Error bounds on the dipole moment μ_z of 2-nitroaniline

2-Nitroaniline, C₆H₆N₂O₂, has the SMILES Nc1ccccc1[N+](=O)[O-], whose order numbers its heavy atoms. It is held planar, with these (y, z) in Å: N1 (2.11, −0.62), C2 (0.89, −0.03), C3 (0.80, 1.39), C4 (−0.42, 2.03), C5 (−1.63, 1.31), C6 (−1.57, −0.07), C7 (−0.34, −0.75), N8 (−0.38, −2.20), O9 (−1.48, −2.76), O10 (0.69, −2.83), H on N1 (2.17, −1.63), H on N1 (2.95, −0.05). The other hydrogens lie on the outer bisectors, with C–H = 1.09 Å. Ĥ is the Coulomb Hamiltonian of 8 of its 12 valence π electrons (64 electrons in all are frozen) in 8 orbitals: π₃² π₄² π₅² π₆² of Hartree–Fock (RHF) in 6-31G, and the 4 virtual π combinations closest to the STO-3G space. Its rounded integrals define a finite-basis problem, not the continuum one. Energies are in mEh, with totals counted from E(RHF) = −488.988 Eh. The Fock levels are π₃ −474 (36% on N1), π₄ −441 (48% on O10), π₅ −380 (30% on C7), π₆ −316 (27% on C5), π₇ 91 (32% on N8), π₈ 217 (30% on C6), π₉ 227 (27% on C4) and π₁₀ 428. Percentages are uncertified weights of orbitals on atoms and, below, of vectors in excitations i → a of the RHF determinant (only the largest are listed).

ψ is the lowest of 1764 ¹A′ states (in Cs), and A is the dipole moment μ_z, Σqz over all charges q, about the centre of nuclear charge (in D). Operators are projected on these states. Atomic orbitals are the valence STO-3G functions, projected on all valence π orbitals, inactive ones included, and Löwdin-orthogonalized. Enclose ⟨A⟩ in ψ from the means E, a and standard deviations σ, Δ of Ĥ, A in trial states φ: the normalized Møller–Plesset wavefunctions through a given order. A sharp floor under the second level may be used. Bounds are rounded outwards. Widths are taken from the printed bounds; other table entries, intermediate steps and diagnostics use unrounded values.

As an exception, ratios quoted in the text come from the printed numbers. Bounds on sin θ are rounded up, and the worst-case cos θ down.

The one-electron matrix of A has the rounded eigenvalues −11.7, −8.9, −7.3, −2.1, −0.8, 1.2, 9.6, 11, and the frozen electrons add 8.1. Filling the unrounded ones from either end with 4 pairs gives A₋ = −53 ≤ A ≤ A₊ = 51. Shell by shell, RHF gives 8.124 (frozen electrons) − 2×2.766 (π₃) + 2×9.932 (π₄) − 2×4.625 (π₅) − 2×3.855 (π₆) ≈ 5.5. The determinant's Δ² = 2×3.30² (π₅ → π₇) + 2×2.92² (π₆ → π₈) + 2×2.09² (π₆ → π₇) + 2×1.66² (π₅ → π₉) + 2×0.899² (π₃ → π₈) + 2×0.860² (π₅ → π₈) + … ≈ 7.78², and its σ² = 242² is 20% π₄² → π₇², 7.6% π₄² → π₇ π₉ and 7.1% π₅ π₆ → π₈ π₉. The second ¹A′ level (68% π₆ → π₇), rounded down, is β = 139. A verified Cholesky factorization of Ĥ − β plus a rank-one term proves that only ψ lies below it (this step needs the whole matrix, and is not timed below).

Write ψ = φ cos θ + χ sin θ, with χ ⊥ φ. Any admixture of levels above β adds to the spread of φ's energy, so (Temple, Eckart) tan θ ≤ σ/(β − E), which for order 1 is 101.0/(139 + 63.5): at worst, sin θ = 0.447 and cos θ = 0.8945. If B ⪰ 0 has mean b in φ, Cauchy–Schwarz gives ⟨B⟩ ≥ ⟨ψ|B|φ⟩²/b ≥ (b cos θ − Δ sin θ)²/b for a positive bracket (Weinhold). Here a = 5.4 and Δ = 7.137. For B = A + 53 the bracket is 58.4×0.8945 − 7.137×0.447 = 49.0, so ⟨A⟩ ≥ −53 + 49.0²/58.4 ≈ −12. For B = 51 − A the bracket is 45.6×0.8945 − 7.137×0.447 = 37.6, so ⟨A⟩ ≤ 51 − 37.6²/45.6 ≈ 20.

The same steps for each trial state, with the milliseconds taken to find it, give:
φ | dimension | ms | E | σ | a | Δ | sin θ ≤ | lower | upper
RHF | 1 | <0.1 | 0.0 | 242 | 5.5 | 7.78 | 0.868 | −45 | 46
order 1 | 153 | 2 | −63.5 | 101 | 5.4 | 7.14 | 0.447 | −12 | 20
order 2 | 1195 | 4 | −74.6 | 53.1 | 5.2 | 6.88 | 0.242 | −2 | 11
order 3 | 1747 | 5 | −77.6 | 30.2 | 5.0 | 6.73 | 0.139 | 2.0 | 7.7
order 4 | 1764 | 6 | −78.5 | 17.6 | 4.8 | 6.63 | 0.0807 | 3.3 | 6.2
order 6 | 1764 | 8 | −78.9 | 5.66 | 4.71 | 6.55 | 0.0260 | 4.32 | 5.08
order 8 | 1764 | 10 | −78.9 | 1.60 | 4.68 | 6.53 | 0.00733 | 4.57 | 4.78

The RHF value, 5.494, is first excluded by order 6, and order 8 proves that correlation in this space lowers ⟨A⟩ by 0.71 to 0.93 D. ⟨A⟩ is positive, as order 3 is the first to prove. The width at order 8 is 26% of 0.818, the distance from RHF's 5.494 to the uncertified true 4.676.

Diagonalization (uncertified) gives E₀ = −78.93 and ⟨A⟩ = 4.676, and locates the slack. For some of the trial states, the table compares the bound on sin θ that an exact E₀ would allow with the true value, and then shows what the error χ is made of and how much it changes ⟨A⟩:
φ | E − E₀ | Eckart's √((E − E₀)/(β − E₀)) | true sin θ | χ | unsigned cosine of χ and (A − a)φ | linear term, sin 2θ ⟨χ, Aφ⟩ | ⟨A⟩ − a
order 1 | 15 | 0.27 | 0.17 | 62% doubles | 0.29 | −0.70 | −0.74
order 2 | 4.4 | 0.15 | 0.095 | 46% doubles | 0.37 | −0.48 | −0.48
order 3 | 1.4 | 0.079 | 0.053 | 38% doubles | 0.39 | −0.28 | −0.28
order 4 | 0.43 | 0.045 | 0.029 | 35% doubles | 0.38 | −0.15 | −0.15
order 6 | 0.038 | 0.014 | 0.0078 | 30% doubles | 0.29 | −0.030 | −0.030

At order 2, the bound on sin θ is 2.5 times the truth: it allows for an error only 218 above E₀, while the root-mean-square excitation is 563.

With order 8's sin θ ≤ 0.00733, other observables are bounded too:
observable | range | RHF | a | Δ | lower | upper
N1–C2 π bond order, ½(u†v + v†u) summed over spin, for their atomic p_x orbitals u and v | [−0.45, 1] | 0.489 | 0.469 | 0.411 | 0.463 | 0.476
kinetic energy, ½Σp² over the 8 active electrons (in Eh) | [11.17, 20.36] | 12.011 | 12.171 | 0.721 | 12.160 | 12.183